Stability against breakup of a negative biexciton with hole masses 1.5 and 1 and electron mass 5 in a plane

Five point charges move in a continuous plane, with H = Σ pᵢ²/2mᵢ + Σᵢ<ⱼ qᵢqⱼ/rᵢⱼ and ħ = 1. Particles 1 to 5 have charges −1, −1, −1, +1, +1 and masses 5, 5, 5, 1.5, 1. E is the bottom of the spectrum, at zero total momentum. No exclusion principle is imposed, as if identical particles were bosons or all had different internal states. Labels such as 14 name groups of particles. Is there a bound state, and by how much?

All bounds are rounded outwards (lower ones down, upper ones up). Percentages come from the printed numbers and, except the first trial function's, are rounded down.

By the HVZ theorem the continuum starts at the lowest breakup into two fragments. A trial energy proves binding only against lower bounds on those. A fragment with no attraction counts as 0, and a pair with attraction −g/r and ν = 1/mᵢ + 1/mⱼ has −2g²/ν. Triples are bounded below by a verified local energy (Barta) or by their pairs, and quadruples by a splitting into triples. Upper bounds come from Gaussians or from their own breakups. Rounded outwards:
14, 24, 34: g = 1, ν = 13/15, energy [−2.3077, −2.3076]
15, 25, 35: g = 1, ν = 1.2, energy [−1.6667, −1.6666]
124, 134, 234: [−2.6887, −2.6730], at least 15% below its pair 14
125, 135, 235: [−1.9795, −1.9627], at least 17% below its pair 15
145, 245, 345: [−2.3547, −2.3401], at least 1.4% below its pair 14
1234: [−3.6320, −2.6730]
1235: [−2.7066, −1.9627]
1245, 1345, 2345: [−5.3479, −4.4650]

The breakups, up to symmetry, are:
fragments | their charges | energy
1245 + 3 | 0, −1 | [−5.3479, −4.4650]
124 + 35 | −1, 0 | [−4.3554, −4.3396]
125 + 34 | −1, 0 | [−4.2872, −4.2703]
1234 + 5 | −2, +1 | [−3.6320, −2.6730]
145 + 23 | +1, −2 | [−2.3547, −2.3401]
1235 + 4 | −2, +1 | [−2.7066, −1.9627]
123 + 45 | −3, +2 | 0
The lowest is 1245 + 3.

A first trial function is exp(−Σ aᵢⱼrᵢⱼ²), with a₁₄ = a₂₄ = a₃₄ = 0.52, a₁₅ = a₂₅ = a₃₅ = 0.33 and the rest zero. Its kinetic energy is Σaν ≈ (3 × 0.52 × 13/15 + 3 × 0.33 × 1.2) ≈ 2.54. Each ⟨1/r⟩ is √(2π/Ω), where Ω is the pair's resistance in a network of conductances aᵢⱼ: Ω₁₂ = Ω₁₃ = Ω₂₃ = 2.353, Ω₁₄ = Ω₂₄ = Ω₃₄ = 1.425, Ω₁₅ = Ω₂₅ = Ω₃₅ = 1.794, Ω₄₅ = 1.651. The potential energy is 3 × 1.634 − 3 × 2.100 − 3 × 1.871 + 1.951 ≈ −5.06. The total, about −2.52, is 53% short of −5.3479.

Sums of such Gaussians, symmetrized and with every aᵢⱼ locally optimized as a random search adds terms, under a growing cap on their widths, give in ball arithmetic the upper bounds U. Margins are relative, and rounded down.
Gaussians | U | margin below −5.3479 | below −4.4650 (no proof) | seconds
1 | −3.63 | −32.2% | −18.8% | 0.04
4 | −4.66 | −12.9% | 4.36% | 0.2
12 | −4.97 | −7.07% | 11.3% | 1.1
35 | −5.0837 | −4.95% | 13.8% | 2.9
100 | −5.1022 | −4.60% | 14.2% | 9.8
300 | −5.1048 | −4.55% | 14.3% | 53

The best U is 0.64 below the fragments' own upper bound, but two upper bounds prove nothing. Binding stays unproved until 1245 + 3 can be shown to lie above −5.1048. A separate splitting of H into triples gives E ≥ −7.821, so the binding energy is at most 3.36.

In the last trial state (⟨1/r⟩ is rounded so as to raise the energy, and ⟨r⟩ is uncertified):
pairs | qᵢqⱼ | ⟨1/r⟩ | ⟨r⟩ | ⟨r⟩ of the pair alone
12, 13, 23 | +1 | 1.5546 | 0.898 | –
14, 24, 34 | −1 | 3.0383 | 0.687 | 0.433
15, 25, 35 | −1 | 2.5292 | 0.766 | 0.600
45 | +1 | 1.8294 | 0.857 | –